A one-dimensional cluster ABCD with contact forces

The real line holds one particle A of mass 1, one particle B of mass 9, one particle C of mass 1 and a fixed centre D. H = Σpᵢ²/2mᵢ + Σgᵢⱼδ(xᵢ − xⱼ) over six pairs (ħ = 1), where g(AB) = −3, g(AC) = 1, g(AD) = 0, g(BC) = −3, g(BD) = −2 and g(CD) = 2. Is ABCD stable, and where is the bottom E of its spectrum?

Decimal bounds are rounded outwards (lower ones down, upper ones up). Percentages come from the printed bounds.

A pair of reduced mass μ has the cusp exp(−κ|x|), with κ = −μg: κ(AB) = 3 × 9/10 = 27/10, κ(AC) = −1 × 1/2 = −1/2, κ(AD) = 0 × 1 = 0, κ(BC) = 3 × 9/10 = 27/10, κ(BD) = 2 × 9 = 18 and κ(CD) = −2 × 1 = −2. So AB is bound at −½ × 27/10 × 3 = −81/20, BC is bound at −½ × 27/10 × 3 = −81/20 and BD is bound at −½ × 18 × 2 = −18.

Share each particle's kinetic energy equally among its attractive pairs (one for A, three for B, one for C), which then have reduced masses μ(AB) = 27/28, μ(BC) = 27/28 and μ(BD) = 27. Dropping the AC and CD repulsion leaves E ≥ −Σμg²/2 = −1755/28 ≥ −62.6786.

Barta: E is at least the least Hψ/ψ of any positive ψ. The product ψ of the six cusps cancels every δ, and decays in each gap at the rate a = Σκ of the pairs spanning it. With vᵢ = −∂ᵢ ln ψ/mᵢ, the twelve orderings up to reflection have
ordering | a | v | Hψ/ψ = −Σ½mv² | probability, rounded to sum to 1
ABCD | 11/5, 101/5, 16 | −11/5, −2, 21/5, 0 | −731/25 | 0.0032
ABDC | 11/5, 101/5, 1/5 | −11/5, −2, 0, 1/5 | −511/25 | 0.2576
ACBD | 11/5, 17/5, 16 | −11/5, −6/5, −7/5, 0 | −299/25 | 0.0191
ACDB | 11/5, 17/5, 117/5 | −11/5, −6/5, 0, 13/5 | −839/25 | 0.0131
ADBC | 11/5, 91/5, 1/5 | −11/5, 0, 2, 1/5 | −511/25 | 0.2860
ADCB | 11/5, 91/5, 117/5 | −11/5, 0, −26/5, 13/5 | −1159/25 | 0.0025
BACD | 117/5, 101/5, 16 | −13/5, 16/5, 21/5, 0 | −1109/25 | 0.0003
BADC | 117/5, 101/5, 1/5 | −13/5, 16/5, 0, 1/5 | −889/25 | 0.0242
BCAD | 117/5, 91/5, 16 | −13/5, 26/5, 11/5, 0 | −1159/25 | 0.0003
BDAC | 117/5, 17/5, 1/5 | −13/5, 0, 16/5, 1/5 | −889/25 | 0.1439
CABD | 1/5, 17/5, 16 | −1/5, −16/5, −7/5, 0 | −349/25 | 0.2105
CBAD | 1/5, 91/5, 16 | −1/5, −2, 11/5, 0 | −511/25 | 0.0393
The least value, in ADCB and BCAD, proves E ≥ −1159/25 = −46.3600. The probabilities go as 1/Πa, and averaging with their unrounded values gives E ≤ −21.7353.

The v need not be a gradient. Squaring ∂ᵢ + mᵢvᵢ proves E ≥ −max Σ½mv² whenever the separation speeds of two neighbours, before and after their exchange, add up to at least −2g: 6 for AB, −2 for AC, 0 for AD, 6 for BC, 4 for BD and −4 for CD. The centre D keeps v = 0. The optimum rounds to this, with v reversed and negated in mirror images.
ordering | v | Σ½mv²
ABCD | −3.29, −1.24, 4.55, 0 | 22.6825
ABDC | −3.24, −1.96, 0, 0.55 | 22.68725
ACBD | −2.89, −2.11, −1.9, 0 | 22.6471
ACDB | −1.85, −1.58, 0, 2.1 | 22.80445
ADBC | −2.56, 0, 2.04, 1.25 | 22.78525
ADCB | −1.05, 0, −5.58, 1.21 | 22.7079
BACD | −1.46, 2.49, 4.49, 0 | 22.7723
BADC | −2.06, 2.66, 0, 0.49 | 22.75405
BCAD | −1.45, 5.05, 1.05, 0 | 22.76375
BDAC | −2.06, 0, 2.66, 0.39 | 22.71005
CABD | −0.59, −3.37, −1.94, 0 | 22.7887
CBAD | −1.51, −2.01, 2.56, 0 | 22.5973
In ADBC, for instance, AD has 2.56 − 2.56 = 0 with DABC, DB has 2.04 + 1.96 = 4 with ABDC and BC has −0.79 + 6.79 = 6 with ADCB. Hence E ≥ −22.80445.

For an upper bound, let the rate in a gap depend freely on the two groups that it separates: a = 2.7 for A–BCD, 20.7 for B–ACD, 0.28 for C–ABD, 18.4 for D–ABC, 19.3 for AB–CD, 3.3 for AC–BD and 19.7 for AD–BC.
ordering | probability, rounded to sum to 1 | v | Σ½mv² | contacts Σga
ABCD | 0.0037 | −2.7, −83/45, 0.9, 0 | 19.36 | −8.1 − 57.9 + 36.8 = −29.2
ABDC | 0.2454 | −2.7, −83/45, 0, 0.28 | 18.99 | −8.1 − 38.6 + 0.56 = −46.14
ACBD | 0.0218 | −2.7, −0.6, −151/90, 0 | 16.49 | 2.7 − 9.9 − 36.8 = −44
ACDB | 0.0194 | −2.7, −0.6, 0, 2.3 | 27.63 | 2.7 + 6.6 − 41.4 = −32.1
ADBC | 0.2404 | −2.7, 0, 971/450, 0.28 | 24.64 | −39.4 − 0.84 = −40.24
ADCB | 0.0032 | −2.7, 0, −1, 2.3 | 27.95 | 39.4 − 62.1 = −22.7
BACD | 0.0005 | −2.3, 1.4, 0.9, 0 | 25.19 | −62.1 + 19.3 + 36.8 = −6
BADC | 0.0320 | −2.3, 1.4, 0, 0.28 | 24.82 | −62.1 + 0.56 = −61.54
BCAD | 0.0005 | −2.3, 1, 1.3, 0 | 25.15 | −62.1 + 19.7 = −42.4
BDAC | 0.1872 | −2.3, 0, 3.02, 0.28 | 28.40 | −41.4 + 0.28 = −41.12
CABD | 0.2106 | −0.28, −3.02, −151/90, 0 | 17.27 | 0.28 − 9.9 − 36.8 = −46.42
CBAD | 0.0353 | −0.28, −971/450, 1.3, 0 | 21.84 | −0.84 − 59.1 = −59.94
The unrounded entries give E ≤ −22.1565, and sums of 3, 8 and 24 such functions give −22.2343, −22.3340 and −22.3650 (1.2 s).

Against E ≤ −22.3650, relative gaps are 180% for shared kinetic energy, 107% for Barta and 1.7% for the unrounded v, whose bound is −22.7352 (30 ms). Dropping the AC repulsion lowers that to −23.394. Dropping the CD repulsion lowers that to −25.552.

The same bound on the fragments gives thresholds of at least −22.4054 for C + ABD, at least −19.0317 for A + BCD, −18 for AC + BD, at least −6.9552 for D + ABC, −81/20 for AB + CD, −81/20 for AD + BC and 0 for B + ACD. The upper bound is not below the value for C + ABD, so stability is left open.